Bounds on the spin states of a linear trimer of face-sharing t₂g ions with 13 electrons

The cluster has nine orbitals and 13 electrons, with model parameters in eV:
- ions A, B and C: orbitals a, e and e′ at ε = 0; U = 2, J = 0.3
Each atom has Σ εᵢnᵢ + U Σ nᵢ↑nᵢ↓, plus Kanamori's (U − 5J/2)nᵢnⱼ − 2J Sᵢ·Sⱼ + J(c†ᵢ↑c†ᵢ↓cⱼ↓cⱼ↑ + h.c.) for each pair of its orbitals. The hopping −t Σσ (c†ᵢσ cⱼσ + h.c.) has t = 1 for A(a)–B(a) and B(a)–C(a); t = −0.25 for A(e)–B(e), A(e′)–B(e′), B(e)–C(e) and B(e′)–C(e′).

E(S) is this finite model's lowest energy with total spin S, measured from 30.2 eV, the rounded minimum without hopping. Which spin is lowest, and how much of the Hilbert space does a proof need?

Bounds are rounded outwards (lower ones down, upper ones up). Unless stated otherwise, differences and percentages come from the printed numbers.

Write n(s) for an atom with n electrons and spin s. The atomic multiplets used below are
- A, B and C: 3(3/2) at 3.3; 3(1/2) at 4.2 and 4.8; 4(1) at 8.1; 4(0) at 8.7; 5(1/2) at 14; 6(0) at 21

Sort the states of spin S into classes by the multiplet on each atom, merging classes that differ by a symmetry of the bond pattern. If a state's parts have lengths xₖ, then ⟨H⟩ ≥ Σ fₖxₖ² − 2Σ τₖₗxₖxₗ, where fₖ is class k's atomic energy and τₖₗ, for l < k, is the norm of the hopping between two classes. So this comparison matrix's lowest eigenvalue bounds E(S) from below. H also conserves the parity of the electron count in each of {A(a), B(a), C(a)}, {A(e), B(e), C(e)} and {A(e′), B(e′), C(e′)}, so each parity sector can have its own matrix, and E(S) is at least the least of their bounds. Numerically a lowest state lies in (even, odd, even) for S = 1/2 and 3/2 and (even, even, odd) for S = 5/2. There the matrix has 53 classes for S = 1/2, 29 classes for S = 3/2 and seven classes for S = 5/2, of which the table lists the main ones.

class | A B C | f | τ to earlier rows, S = 1/2 | τ to earlier rows, S = 3/2 | τ to earlier rows, S = 5/2 | x² at the bound, S = 1/2 | true weight
1 | 4(1) 5(1/2) 4(1) | 0 | – | – | – | 0.053 | 0.209
2 | 5(1/2) 4(1) 4(1) | 0 | 1.31 to 1 | 1.42 to 1 | 1.51 to 1 | 0.182 | 0.316
3 | 4(1) 5(1/2) 4(0) | 0.6 | 1.03 to 2 | 1.03 to 2 | no such state | 0.068 | 0.038
4 | 5(1/2) 4(0) 4(1) | 0.6 | 1.09 to 1, 0.715 to 3 | 1.20 to 1, 0.715 to 3 | no such state | 0.071 | 0.102
5 | 5(1/2) 4(1) 4(0) | 0.6 | 0.556 to 3 | 1.11 to 3 | no such state | 0.070 | 0.037
6 | 5(1/2) 3(3/2) 5(1/2) | 1.1 | 0.629 to 2, 1.32 to 5 | 1.05 to 2, 1.05 to 5 | 1.09 to 2 | 0.016 | 0.015
7 | 5(1/2) 5(1/2) 3(3/2) | 1.1 | 0.595 to 2, 0.986 to 4 | 1.03 to 2, 0.986 to 4 | 1.03 to 2 | 0.015 | 0.031
8 | 5(1/2) 4(0) 4(0) | 1.2 | 1.03 to 3 | no such state | no such state | 0.062 | 0.023
9 | 5(1/2) 3(1/2) 5(1/2) | 2 | 1.24 to 2, 1.04 to 4, 0.840 to 5, 1.35 to 8 | 1.05 to 2, 1.07 to 4, 0.967 to 5 | no such state | 0.057 | 0.056
10 | 5(1/2) 5(1/2) 3(1/2) | 2 | 1.03 to 2, 0.715 to 4, 1.03 to 5, 1.17 to 8 | 0.842 to 2, 0.715 to 4, 1.03 to 5 | no such state | 0.072 | 0.034
11 | 4(1) 6(0) 3(3/2) | 2.2 | 1.07 to 1, 1.03 to 7 | 1.08 to 1, 1.03 to 7 | 1.09 to 1, 1.03 to 7 | 0.003 | 0.015
12 | 6(0) 3(3/2) 4(1) | 2.2 | 1.06 to 2 | 1.06 to 2 | 1.06 to 2 | 0.009 | 0.008
13 | 5(1/2) 3(1/2) 5(1/2) | 2.6 | 1.25 to 2, 0.660 to 4, 0.727 to 5, 0.858 to 8 | 1.07 to 2, 0.759 to 4, 0.839 to 5 | no such state | 0.049 | 0.035
14 | 5(1/2) 5(1/2) 3(1/2) | 2.6 | 0.963 to 2, 0.595 to 4, 0.595 to 5, 0.739 to 8 | 0.787 to 2, 0.595 to 4, 0.595 to 5 | no such state | 0.049 | 0.018
the rest | … | … | … | … | … | 0.224 | 0.063

With their entries unrounded, the whole matrices' lowest eigenvalues are at least −5.142, −4.478 and −2.272. Next, keep all states below a cut in f. Alone they give an upper bound. Keeping their coupling to the rest, whose own block is replaced by floors from its comparison matrix, gives a lower bound. For S = 1/2 the cuts keep 432, 1278, 1773 and 1881 of 1890 states. The last row is a verified diagonalization, and the others took 22 s in all.

method | E(1/2) | E(3/2) | E(5/2)
classes by charge alone | ≥ −3.818 | ≥ −3.673 | ≥ −2.508
classes by multiplet | ≥ −5.457 | ≥ −4.845 | ≥ −2.508
classes by multiplet and parity | ≥ −5.142 | ≥ −4.478 | ≥ −2.272
cut at 1 eV | [−4.340, −1.469] | [−3.407, −1.491] | [−1.963, −1.509]
cut at 3 eV | [−2.716, −2.362] | [−2.467, −2.327] | [−1.766, −1.765]
cut at 6 eV | [−2.512, −2.498] | [−2.460, −2.459] | [−1.766, −1.765]
cut at 10 eV | [−2.512, −2.511] | [−2.460, −2.459] | [−1.766, −1.765]
all states | [−2.5116, −2.5115] | [−2.4594, −2.4593] | [−1.7653, −1.7652]

For S = 1/2 the multiplet bound in the sector shown misses the last row's upper end by 2.6305 eV, or 105% of |E(1/2)|, which measures the gain from hopping. Making the true state's couplings between classes all negative accounts for 1% of the unrounded slack; that part is interference around loops of classes. Finer classes needn't help: for S = 1/2 and 3/2, splitting the charge classes by multiplet lowers the bound. The ground state is a doublet, and the quartet is 52.1 to 52.3 meV higher. Given its upper bound, the rows down to the cut at 3 eV already exclude the other spins shown.

With every hopping scaled, the bound by multiplet and parity and a numerical eigenvector give these brackets.

factor | E(1/2) | E(3/2) | E(5/2) | width/|E(1/2)|
0.25 | [−0.688, −0.418] | [−0.705, −0.416] | [−0.458, −0.398] | 65%
0.5 | [−1.985, −1.009] | [−1.851, −0.985] | [−1.020, −0.831] | 97%
1.5 | [−8.497, −4.192] | [−7.227, −4.085] | [−3.589, −2.750] | 103%
2 | [−11.916, −5.950] | [−10.018, −5.765] | [−4.931, −3.762] | 100%